Consistent marginals for the transverse-field Ising chain

Each site n ∈ ℤ has a spin ½, with Pauli matrices Xₙ, Yₙ, Zₙ, and

H = Σₙ [−XₙXₙ₊₁ − 0.75 Zₙ].

Bound the ground-state energy per site, e, by requiring a cluster's density matrix to look translation invariant.

Gaps and percentages come from the printed, rounded numbers.

On sites 1…4, sharing each term equally among its copies gives

K = −(1/3) (X₁X₂ + X₂X₃ + X₃X₄) − (3/16) (Z₁ + Z₂ + Z₃ + Z₄),

whose translates add up to H. The sectors of K begin at −1.1834 for even parity of the number of steps down from all spins up and −1.137 for odd. So e ≥ −1.1834 (bounds are verified and rounded outwards). Averaged over translations, the true state has the same reduced density matrix (marginal) on sites 1, 2, 3 and on 2, 3, 4, and minimizing ⟨K⟩ under that condition raises the bound to −1.1641. To see what matters, each row below requires one more operator to have the same mean on all its copies in the cluster. Each was picked for its gain and simplicity, from up to 13 tried at that step.

operator | copies' means in the previous optimal density matrix | e ≥ | part of the full gain so far
Zₙ | 0.61, 0.44, 0.44, 0.61 | −1.1674 | 83%
XₙXₙ₊₁ | 0.812, 0.768, 0.812 | −1.1641 | 100%

The multipliers of these conditions add terms that cancel between translates. Rounded, they give the certificate

K′ = −0.26 X₁X₂ − 0.48 X₂X₃ − 0.26 X₃X₄ − 0.06 Z₁ − 0.315 Z₂ − 0.315 Z₃ − 0.06 Z₄.

The sectors of K′ begin at −1.1647 for even parity and −1.145 for odd. So e ≥ −1.1647. The last row's −1.1641 uses the multipliers before rounding, in a separate certificate.

On sites 1…5, equal shares give −1.1741, and equal marginals on 1…4 and on 2…5 give −1.1557.

operator | copies' means in the previous optimal density matrix | e ≥ | part of the full gain so far
Zₙ | 0.62, 0.44, 0.41, 0.44, 0.62 | −1.1596 | 79%
XₙXₙ₊₁ | 0.821, 0.784, 0.784, 0.821 | −1.1557 | 100%

Rounded, the multipliers of these conditions give

K″ = −0.15 X₁X₂ − 0.35 X₂X₃ − 0.35 X₃X₄ − 0.15 X₄X₅ − 0.05 Z₁ − 0.2 Z₂ − 0.25 Z₃ − 0.2 Z₄ − 0.05 Z₅.

The sectors of K″ begin at −1.1564 for even parity and −1.141 for odd. So e ≥ −1.1564. The last row's −1.1557 uses the multipliers before rounding, in a separate certificate.

Matrix-product states of bond dimension χ give e ≤ −1.1464 (χ = 2 to 32). The best product state found has −1.14063, so the correlation energy is about 0.00577. The table's three lower bounds impose no condition, equal means for the terms of H, and equal marginals. The gap from the third to −1.1464 is given relative to the correlation energy.

cluster | states | no condition | terms of H | marginals | gap | time
1, 2 | 4 | −1.25 | −1.25 | −1.25 | 18× | 0.2 s
1, 2, 3 | 8 | −1.202 | −1.185 | −1.185 | 669% | 0.01 s
1…4 | 16 | −1.1834 | −1.1641 | −1.1641 | 307% | 0.01 s
1…5 | 32 | −1.1741 | −1.1557 | −1.1557 | 161% | 0.02 s
1…6 | 64 | −1.169 | −1.1517 | −1.1517 | 92% | 0.03 s
1…7 | 128 | −1.165 | −1.1496 | −1.1496 | 55% | 0.2 s

Hence −1.1496 ≤ e ≤ −1.1464. The lower bound comes from the marginals on sites 1…7, by a separate certificate that is not printed. On sites 1…7, operators outside H add nothing to the digits of −1.1496.

uncertified mean | optimum on 4 spins | on 7 | trial state
XₙXₙ₊₁ | 0.804 | 0.825 | 0.839
Zₙ | 0.480 | 0.433 | 0.409

The optimum has entropy under 0.01 bits on sites 1…4 but 0.83 on 1, 2, 3, a drop that no translation-invariant state can have. On 1…7 the drop is 0.86 bits.

With coefficient g on O = Zₙ, equal marginals within sites 1…6 and freshly optimized trial states with χ ≤ 16 give:

g | e ≥ | e ≤ | product state | gap | ⟨O⟩ at the optimum | in the trial state
−0.375 | −1.03559 | −1.03547 | −1.03516 | 39% | 0.193 | 0.191
−0.75 | −1.1517 | −1.1464 | −1.14063 | 92% | 0.443 | 0.409
−1.125 | −1.374 | −1.361 | −1.316 | 29% | 0.726 | 0.754
−1.5 | −1.6762 | −1.6719 | −1.5625 | 3.9% | 0.865 | 0.877
−2.25 | −2.36321 | −2.36255 | −2.25000 | 0.59% | 0.947 | 0.949